Quantum Max Cut on a graph with 6 vertices and 10 edges

On 6 qubits, hᵢⱼ = (1 − SWAPᵢⱼ)/2 projects on a singlet. Bound the top eigenvalue λ of Σ hᵢⱼ over the 10 edges 1–2, 2–3, 2–4, 2–5, 2–6, 3–4, 3–6, 4–5, 4–6, 5–6.

Bounds are rounded outwards (lower ones down, upper ones up). Percentages come from the printed bounds, and the share of λ that the matching achieves is rounded down.

Any state's score bounds λ from below. A maximum cut, {1,3,5,6} | {2,4}, misses 2–4, 3–6, 5–6, and scores 7/2 as a product state. Singlets on the matching 1–2, 3–6, 4–5 leave 1/4 on the other edges, and score 3 + 7/4 = 4.75.

From above, a star of d edges has Σh ≤ (d+1)/2, so the positive parts of 2⟨h⟩ − 1 form a fractional matching. Its dual, yᵢ + yⱼ ≥ 1 with y = 1 on {2,4,6} (0 elsewhere), gives λ ≤ (10 + 3)/2 = 6.5.

Squares of Hermitian operators are nonnegative, and expand by h² = h and {hᵢⱼ, hᵢₖ} = (hᵢⱼ + hᵢₖ − hⱼₖ)/2. Images are under the 4 symmetries generated by (4 6) and (3 5).
  (8 − 5h₁₂ − 2(h₂₃ + h₂₄ + h₂₅ + h₂₆))² = 64 − 35h₁₂ − 17(h₂₃ + h₂₄ + h₂₅ + h₂₆) − 5(h₁₃ + h₁₄ + h₁₅ + h₁₆) − 2(h₃₄ + h₃₅ + h₃₆ + h₄₅ + h₄₆ + h₅₆), weight 8
  (5 − 2h₂₃ − 3(h₃₄ + h₃₆))² = 25 − 10h₂₃ − 13.5(h₃₄ + h₃₆) − 3(h₂₄ + h₂₆) − 4.5h₄₆, weight 11, 2 images
  (5 − 2h₂₄ − 3(h₃₄ + h₄₅ + h₄₆))² = 25 − 7h₂₄ − 9(h₃₄ + h₄₅ + h₄₆) − 3(h₂₃ + h₂₅ + h₂₆) − 4.5(h₃₅ + h₃₆ + h₅₆), weight 11, 2 images
The weighted sum is ≥ 0, with constant 8×64 + 2×11×25 + 2×11×25 = 1612. Dropping non-edges, each coefficient of −h should reach 313:
  1–2: 8×35 = 280, short by 33
  2–3, 2–5: 8×17 + 11×10 + 2×11×3 = 312, short by 1 each
  2–4, 2–6: 8×17 + 3×11×3 + 11×7 = 312, short by 1 each
  3–4, 3–6, 4–5, 5–6: 8×2 + 11×13.5 + 11×9 + 11×4.5 = 313
  4–6: 8×2 + 2×11×4.5 + 2×11×9 = 313
Since h ≤ 1, λ ≤ (1612 + 37)/313 < 5.2684.

Diagonalization certifies 4.99999 ≤ λ ≤ 5.00001. Measured from the lower end, the stars are 30% off and these squares 5.4%. At level k of a hierarchy, a semidefinite program finds the best sum of squares of degree-k polynomials in Paulis or swaps:
  Pauli level 1 (8 moments): λ ≤ 5.8751, 18% off
  swap level 1 (25 moments): λ ≤ 5.00001, <0.001% off
  Pauli level 2 (25 moments): λ ≤ 5.00001, <0.001% off
  swap level 2 (31 moments, 0.1 s): λ ≤ 5.00001, <0.001% off

Total spin 3 scores 0. For each lower total spin S, the top eigenvalue, and its bound from swap level 1 with ⟨hS²⟩ = S(S+1)⟨h⟩ imposed:
  S = 2, irrep [5,1], dimension 6 − 1 = 5: 3; bound 3.001
  S = 1, irrep [4,2], dimension 15 − 6 = 9: 4.5; bound 4.501
  S = 0, irrep [3,3], dimension 20 − 15 = 5: 5; bound 5.001
Only S = 0 has a bound reaching λ.

By the printed squares alone, the matching achieves 4.75/5.2684 ≥ 90.1% of λ.